Is there a gap in a four-state chain with the moves 10 ↔ 23 and 12 ↔ 21?

Each site of an infinite chain has the states |0⟩, |1⟩, |2⟩, |3⟩, and H = Σhᵢ, where hᵢ acts on 2 consecutive sites as P₁ + P₂ + P₃, with orthogonal projectors on
P₁: |10⟩ − 3|23⟩
P₂: |12⟩ − 3|21⟩
P₃: the span of |01⟩, |13⟩, |20⟩
Bound Δ, the infimum of the positive spectrum over all finite defects and domain walls between zero-energy states.

All bounds are rounded outwards (lower ones down, upper ones up). The percentage width comes from the printed bounds.

The moves conserve the counts N(1) + N(2) and N(1) + N(3). Up to period 3, the repeating patterns on which no term acts are 0, 1, 2, 3, 03, 003 and 033.

Upper bounds. H maps a finite defect in such patterns only to other shapes and positions of it, and any positive level among these is at least Δ (z is the Bloch phase per step, tried at ±1). A search of hundreds of defects for low levels gave these examples:
- …000 1 000… and …000 23 000… form a closed class, which stays in place. On it 10H = [[11,−3], [−3,9]]. Here the lowest level is (10 − √10)/10 ≤ 0.6838.
- …111 2 111… only hops, in steps of 1. On it 10H = 10 − 3z − 3z⁻¹. At z = 1 this is 2/5.
- …333 11 000…, …333 123 000… and …333 213 000… form a closed class, which stays in place. On it 10H = [[1,−3,0], [−3,10,−3], [0,−3,19]]. Here the lowest level is (10 − 3√11)/10 ≤ 0.00501257.

On 3 sites, h₁+h₂ splits the strings on which it acts into connected classes:
001 (and 14 more with this spectrum): 1
010 023 (and 2 more with this spectrum): [[11,−3], [−3,9]]/10, characteristic polynomial 10x² − 20x + 9, eigenvalues (10 − √10)/10, (10 + √10)/10
013 (and 1 more with this spectrum): 2
100 230 (and 4 more with this spectrum): [[1,−3], [−3,9]]/10, eigenvalues 0, 1
110 123 213: [[1,−3,0], [−3,10,−3], [0,−3,19]]/10, characteristic polynomial (x − 1)(100x² − 200x + 1), eigenvalues (10 − 3√11)/10, 1, (10 + 3√11)/10
112 121 211 (and 1 more with this spectrum): [[1,−3,0], [−3,10,−3], [0,−3,9]]/10, eigenvalues 0, 7/10, 13/10
120 210 223: [[11,−3,0], [−3,10,−3], [0,−3,9]]/10, characteristic polynomial (x − 1)(100x² − 200x + 81), eigenvalues (10 − √19)/10, 1, (10 + √19)/10

Lower bounds. Let εₘ be the least nonzero level of m consecutive terms with open ends. Terms more than 1 apart commute, so their products are ≥ 0, and ‖h‖ ≤ 1. Squaring the block and adding its translates, as Knabe did, then gives Δ ≥ (mεₘ − 1)/(m − 1), which no length below makes positive. More flexibly, a semidefinite program makes Σᵢⱼhᵢhⱼ/(m − |i − j|) − γΣhᵢ/m + Y⊗1 − 1⊗Y ≥ 0 on the block, where Y acts on the excited states of m − 1 terms, within each class of strings that they connect. Over all translates Y cancels and only distant products are missing, so H² ≥ γH and Δ ≥ γ.
m | largest matrix | εₘ ≥ | in the class of | unknowns in Y | γ | seconds
2 | 3 | 0.00501 | 110 | 5 | fails (≈ −0.081) | 0.03
3 | 6 | 0.00501 | 1100 | 49 | 0.00393 | 0.4
4 | 10 | 0.00501 | 03110 | 313 | 0.00501255 | 2
5 | 20 | 0.00501 | 003110 | – | not run | 0.4

What mattered at m = 4. Each version of that inequality is limited by a worst block state (uncertified), whose products at distance 0, 1, … add up to about the best γ, in units of its energy. With Y = 0 it has 31, 42, 19, 8% of its energy on successive terms (averaged over degenerate states), whereas Y forces equal shares.
version | % of its energy in the leading parts of h | products by distance | γ
Y = 0 | P₂: 50, P₃: 45, P₁: 5 | 1.000, −1.327, ≈0, ≈0 | none
no products beyond distance 1 | P₂: 54, P₃: 42, P₁: 4 | 1.000, −1.041 | none
full | P₂: 50, P₃: 45, P₁: 5 | 1.0000, −0.9950, ≈0, ≈0 | 0.00501255

So 0.00501255 ≤ Δ ≤ 0.00501257, a width of under 0.001% of the upper bound.